A waveguide of width 4 with two bulges

x | 0 | 2 | 5 | 7 | 9 | 13 | 15 | 17 | 21 | 23 | 24 | 27 | 30
ceiling | 4 | 5 | 4 | 3 | 4 | 4 | 3 | 3 | 4 | 5 | 6 | 6 | 4
floor | 0 | −1 | 0 | 1 | 0 | 0 | 1 | 1 | 0 | −1 | −2 | −2 | 0

Two hard walls run straight between these heights, and level beyond them. Bound the eigenvalues λₙ of −∇² below the continuum.

Bounds are rounded outwards (lower ones down, upper ones up), and all levels with the potential V are rounded down. Gaps and percentages come from the printed numbers.

The continuum's edge is π²/16 = 0.6168503. A cross-section of width w costs at least V = π²/w², so the lowest level of −f″ + Vf is a lower bound. Trial states f(x) times the local transverse ground state instead see W = V + (π²(a² + ab + b²)/3 + (a − b)²/4)/w², where a and b are the floor's and ceiling's slopes. So every level of −f″ + Wf is an upper bound (Born–Huang).

x | w | a, b | Ww²
0 to 2 | 4 to 6 | −1/2, 1/2 | 13π²/12 + 1/4 = 10.94
2 to 5 | 6 to 4 | 1/3, −1/3 | 28π²/27 + 1/9 = 10.35
5 to 7 | 4 to 2 | 1/2, −1/2 | 13π²/12 + 1/4 = 10.94
7 to 9 | 2 to 4 | −1/2, 1/2 | 13π²/12 + 1/4 = 10.94
9 to 13 | 4 | 0, 0 | π² = 9.870
13 to 15 | 4 to 2 | 1/2, −1/2 | 13π²/12 + 1/4 = 10.94
15 to 17 | 2 | 0, 0 | π² = 9.870
17 to 21 | 2 to 4 | −1/4, 1/4 | 49π²/48 + 1/16 = 10.14
21 to 23 | 4 to 6 | −1/2, 1/2 | 13π²/12 + 1/4 = 10.94
23 to 24 | 6 to 8 | −1, 1 | 4π²/3 + 1 = 14.16
24 to 27 | 8 | 0, 0 | π² = 9.870
27 to 30 | 8 to 4 | 2/3, −2/3 | 31π²/27 + 4/9 = 11.78

At the energy edge − κ², the solution that decays on the left starts with f′/f = κ. By Sturm, a level lies lower exactly if f has a node or ends with f′/f < −κ. In unit steps, integrate with each step's least V at κ = 0.61, and with its largest W at κ = 0.53. The integration carries unrounded values.

to x | w there | least V | f′/f | largest W | f′/f
1 | 5 | 0.395 | 0.476 | 0.684 | 0.571
2 | 6 | 0.274 | 0.343 | 0.438 | 0.431
3 | 16/3 | 0.274 | 0.278 | 0.364 | 0.321
4 | 14/3 | 0.347 | 0.297 | 0.475 | 0.348
5 | 4 | 0.453 | 0.385 | 0.647 | 0.479
6 | 3 | 0.617 | 0.534 | 1.216 | 0.849
7 | 2 | 1.097 | 0.848 | 2.736 | 1.509
8 | 3 | 1.097 | 0.911 | 2.736 | 1.547
9 | 4 | 0.617 | 0.686 | 1.216 | 1.011
10 | 4 | 0.617 | 0.631 | 0.617 | 0.659
11 | 4 | 0.617 | 0.616 | 0.617 | 0.571
12 | 4 | 0.617 | 0.612 | 0.617 | 0.544
13 | 4 | 0.617 | 0.611 | 0.617 | 0.535
14 | 3 | 0.617 | 0.610 | 1.216 | 0.862
15 | 2 | 1.097 | 0.865 | 2.736 | 1.510
16 | 2 | 2.467 | 1.451 | 2.467 | 1.463
17 | 2 | 2.467 | 1.489 | 2.467 | 1.460
18 | 5/2 | 1.579 | 1.184 | 2.534 | 1.482
19 | 3 | 1.097 | 0.960 | 1.622 | 1.166
20 | 7/2 | 0.806 | 0.791 | 1.126 | 0.930
21 | 4 | 0.617 | 0.658 | 0.828 | 0.751
22 | 5 | 0.395 | 0.492 | 0.684 | 0.635
23 | 6 | 0.274 | 0.351 | 0.438 | 0.454
24 | 8 | 0.154 | 0.189 | 0.393 | 0.353
25 | 8 | 0.154 | 0.080 | 0.154 | 0.116
26 | 8 | 0.154 | −0.012 | 0.154 | −0.069
27 | 8 | 0.154 | −0.107 | 0.154 | −0.284
28 | 20/3 | 0.154 | −0.225 | 0.265 | −0.502
29 | 16/3 | 0.222 | −0.321 | 0.414 | −0.835
30 | 4 | 0.347 | −0.323 | 0.736 | −1.841

The first ends above −0.61 with no node, so no level is below 0.2447. The second ends below −0.53, so λ₁ ≤ 0.3360. These and finer steps give these levels, where with V only the first is a bound:

step | levels with V | with W
1 | 0.2522, 0.4603, 0.4949 | 0.3297, 0.6004
1/4 | 0.2667, 0.4967, 0.5298 | 0.3026, 0.5512, 0.5986
1/32 | 0.2717, 0.5088, 0.5413 | 0.2962, 0.5378, 0.5857

Cutting off a lead 1.5 widths down with a Robin wall of coefficient κ leaves a tail that costs at least its threshold minus κ². So λₙ is at least the smaller of that and the cut region's n-th level, which finite elements bound by Lehmann–Goerisch. The same functions, with tails that decay at the rate κ, give upper bounds. Binding is the edge minus the upper bound.

n | κ | lower | upper | binding/edge | gap/binding
1 | 0.5716 | 0.290041 | 0.290043 | 53.0% | 0.00061%
2 | 0.296 | 0.529185 | 0.529191 | 14.2% | 0.0068%
3 | 0.2102 | 0.572619 | 0.572622 | 7.17% | 0.0068%

Neumann cuts at x = 0 and 30 leave level 4 at or above 0.8022, so exactly three levels lie below the edge. Of the binding energies of the first three, in steps of 1/32, V gives 106%, 123% and 171%, and W gives 98%, 90% and 70%.